A stack of two layers of electrons

Fermions with the Coulomb interaction fill parallel planes, each with density 1/(πr_s²) and a neutralizing background in that plane, with no tunnelling. In Hartree units, we bound the ground-state energy per particle, ε, for d = 4, 10 and 20.

Layer | Height z | Charge | r_s | Flavours | Principal masses
1 | 0 | −1 | 10 | 6 | 1, 2
2 | d | −1 | 8 | 6 | 1, 2

Bounds on ε are rounded outwards (lower ones down, upper ones up). Gaps and the trial's gain come from the printed numbers.

A layer with ν flavours has kinetic energy at least t = 1/(ν m r_s²), and its Fermi sea has the exchange energy −8/(3π√ν r_s), with m the masses' geometric mean and exchange reduced by the ellipse. From above, each layer is independently a sea, a polarized sea or a crystal (a polarized determinant of Gaussians on a triangular lattice). Let x be its share of the particles.

Layer | Share x | t | Exchange | Best state | Kinetic | Potential
1 | 16/41 | 0.001179 | −0.0344 | crystal | 0.01298 | −0.09742
2 | 25/41 | 0.001841 | −0.0430 | crystal | 0.02029 | −0.12178
So Σxt = 0.001583 and ε ≤ −0.0948.

From below (Onsager, Lieb–Narnhofer), smear each charge of layer i, and its background, over a ball of radius Rᵢ, and let zᵢⱼ be the layers' distances. By Newton's theorem that can only lower repulsion. The smeared energy is positive, once the self-energies 3x/(5R) are added. A sheet's potential is −2πn|z|, so unsmearing the backgrounds costs xᵢ⟨|zᵢⱼ + h − h′| − zᵢⱼ⟩/r_s,j² for each ordered pair of layers, h and h′ being heights in their balls. Within a layer that's 18xR/(35r_s²). For hollow shells 3/5 and 18/35 become 1/2 and 2/3.

d = 4 | 1 | 2
R | 7.4 | 7.2
R/r_s | 0.74 | 0.90
self-energy | 0.031641 | 0.050813
own background | 0.014852 | 0.035279
The overlap 1–2 (7.4 + 7.2 > 4) costs 0.012204. So ε ≥ 0.001583 − 0.082454 − 0.050131 − 0.012204, which certifies −0.1433.

d = 10 | 1 | 2
R | 9.5 | 8.2
R/r_s | 0.95 | 1.0
self-energy | 0.024647 | 0.044616
own background | 0.019066 | 0.040179
The overlap 1–2 (9.5 + 8.2 > 10) costs 0.001482. So ε ≥ 0.001583 − 0.069263 − 0.059245 − 0.001482, which certifies −0.1285.

d = 20 | 1 | 2
R | 10.8 | 8.6
R/r_s | 1.1 | 1.1
self-energy | 0.021680 | 0.042541
own background | 0.021675 | 0.042139
No two layers' balls overlap. So ε ≥ 0.001583 − 0.064221 − 0.063814, which certifies −0.1265.

ε ≥ | d = 4 | d = 10 | d = 20
equal shells | −0.1499 (R = 5.8) | −0.1339 (R = 6.9) | −0.1323 (R = 7.5)
unequal shells | −0.1498 | −0.1335 | −0.1315
unequal balls | −0.1433 | −0.1285 | −0.1265
best gap/0.0964, the trial's gain over Σxt | 50% | 35% | 33%